When does a Dirac level dive? Critical couplings of the softened Coulomb field 1/√(r² + 0.09) in two dimensions

In the continuum in two dimensions (ħ = c = 1, unit mass), the radial Dirac equations are G′ + κG/r = (1 + E − V)F and F′ − κF/r = (1 − E + V)G. Here V = −ζf, with f = 1/√(r² + 0.09). For κ = −1/2, 1/2 and −3/2, bound the ζ at which the lowest level reaches the lower continuum, E = −1. Errors are relative to that ζ.

Bounds are rounded outwards (lower ones down, upper ones up). Errors come from the printed numbers.

At E = −1, eliminating F leaves the form ∫[(G′ + κG/r)²/(ζf) + (2 − ζf)G²] dr, which is positive until the level dives. Completing the square with any y(r) gives ζ ≥ inf L, where L = (2 + y′ − 2κy/r)/((1 + y²)f). Setting the form to zero for a trial G, with averages in G², gives ζ ≤ (1 + √(1 + PK))/P, with P = ⟨f⟩ and K = ⟨(G′/G + κ/r)²/f⟩. From a simple start, and with coefficients from convex optimization, each step adds the term that does best and can be rounded and proved in interval arithmetic, with near ties going to the shorter formula. A few of the others, picked by rank, are compared with it, using unrounded and uncertified optima. The tables give L at a few radii, the lower bound's error, and the time to round and prove it. Errors are measured from the middle of a validated node count's interval.

Take κ = −1/2.
1. With y = 0.6, L = (2 + 0.6/r)/(1.36f) ≥ 1.24, tightest at r ≈ 0.30.
2. Adding r e^(−0.5r) removes 94% of the error. That gain would be 94% as large with 1/(2 + r) and 34% with r/√(0.04 + r²). With y = 0.02 + 1.836r e^(−0.5r), y′ + y/r = 0.02/r + 0.918(4 − r)e^(−0.5r) and L ≥ 1.685, tightest at r ≈ 0.18 and 1.1.
3. Adding r/(0.25 + r²) removes 56% of the error. That gain would be 88% as large with r/√(0.25 + r²) and 36% with 1/(0.1 + r). The constant drops out. With y = 1.74r e^(−0.5r) + 0.051r/(0.25 + r²), y′ + y/r = 0.87(4 − r)e^(−0.5r) + 0.408/(1 + 4r²)² and L ≥ 1.7, tightest at r ≈ 0.22 and 0.78.
4. Adding r/√(4 + r²) removes 55% of the error. That gain would be 87% as large with r/(2 + r) and 7.2% with r e^(−5r). With y = 0.9r e^(−0.5r) + 0.108r/(0.25 + r²) + 1.14r/√(4 + r²), y′ + y/r = 0.45(4 − r)e^(−0.5r) + 0.864/(1 + 4r²)² + 1.14(8 + r²)/(4 + r²)^(3/2) and L ≥ 1.7065, tightest at r ≈ 0.28.
A node count gives 1.71178 < ζ < 1.71179.
step | L(0.04) | L(0.16) | L(0.38) | L(0.79) | L(2) | error | time
1 | 3.78 | 1.44 | 1.27 | 1.71 | 3.42 | 28% | 10 ms
2 | 1.820 | 1.686 | 1.714 | 1.699 | 1.886 | 1.6% | 60 ms
3 | 1.739 | 1.703 | 1.704 | 1.701 | 1.978 | 0.69% | 0.1 s
4 | 1.7272 | 1.7089 | 1.7074 | 1.7117 | 1.7967 | 0.31% | 0.1 s
G = √r e^(−1.9r) has P ≈ 1.92469 and K = ⟨1.9²/f⟩ ≈ 2.28125, so ζ ≤ 1.726 (0.83%).

Take κ = 1/2.
1. With y = −0.6, L = (2 + 0.6/r)/(1.36f) ≥ 1.24, tightest at r ≈ 0.30.
2. Adding 1/√r removes 93% of the error. That gain would be 95% as large with 1/(0.1 + r). With y = 1.4 − 1.133/√r, y′ − y/r = −1.4/r + 1.6995/r^(3/2) and L ≥ 2.202, tightest at r ≈ 0.17 and 0.76.
3. Adding r/(0.01 + r²) removes 53% of the error. That gain would be 73% as large with e^(−20r). With y = 1.76 − 1.66/√r + 0.197r/(0.01 + r²), y′ − y/r = −1.76/r + 2.49/r^(3/2) − 3940r²/(1 + 100r²)² and L ≥ 2.241, tightest at r ≈ 0.26 and 0.86.
A node count gives 2.27563 < ζ < 2.27564.
step | L(0.04) | L(0.17) | L(0.4) | L(0.83) | L(2) | error | time
1 | 3.78 | 1.40 | 1.29 | 1.77 | 3.42 | 46% | 10 ms
2 | 2.830 | 2.205 | 2.262 | 2.206 | 2.830 | 3.2% | 70 ms
3 | 2.265 | 2.278 | 2.266 | 2.243 | 2.620 | 1.5% | 0.2 s
G = r^(3/2) e^(−2.9r) has P ≈ 1.51871 and K = ⟨(2/r − 2.9)²/f⟩ ≈ 3.39755, so ζ ≤ 2.293 (0.76%). G = r^(5/2) e^(−7.3√r) has P ≈ 1.50387 and K = ⟨(3/r − 3.65/√r)²/f⟩ ≈ 3.25927, so ζ ≤ 2.2804 (0.21%).

Take κ = −3/2.
1. With y = 0.7, L = (2 + 2.1/r)/(1.49f) ≥ 2.41, tightest at r ≈ 0.46.
2. Adding 1/(1 + r) removes 98% of the error. That gain would be 96% as large with r e^(−0.5r). With y = 2.139 − 2.139/(1 + r), y′ + 3y/r = 6.417/r − 2.139(3 + 2r)/(r(1 + r)²) and L ≥ 2.7938, tightest at r ≈ 0.78.
3. Adding e^(−50r) removes 32% of the error. That gain would be 97% as large with r/√(0.0004 + r²). With y = 2.16 − 2.1753/(1 + r) + 0.4e^(−50r), y′ + 3y/r = 6.48/r − 2.1753(3 + 2r)/(r(1 + r)²) + (1.2/r − 20)e^(−50r) and L ≥ 2.7969, tightest at r ≈ 0.069, 0.30 and 0.92.
A node count gives 2.80334 < ζ < 2.80335.
step | L(0.1) | L(0.29) | L(0.53) | L(0.93) | L(2) | error | time
1 | 4.88 | 2.59 | 2.44 | 2.79 | 4.14 | 14% | 9 ms
2 | 2.926 | 2.7992 | 2.7945 | 2.7951 | 2.918 | 0.34% | 70 ms
3 | 2.8182 | 2.7970 | 2.8019 | 2.7970 | 2.905 | 0.23% | 0.2 s
G = r^(3/2) e^(−3.1r) has P ≈ 1.58977 and K = ⟨3.1²/f⟩ ≈ 6.96551, so ζ ≤ 2.815 (0.42%). G = r³ e^(−9√r) has P ≈ 1.60330 and K = ⟨(1.5/r − 4.5/√r)²/f⟩ ≈ 7.02662, so ζ ≤ 2.8082 (0.17%).

The local and trial bounds alone prove that κ = −1/2 dives before κ = 1/2, and prove that κ = 1/2 dives before κ = −3/2.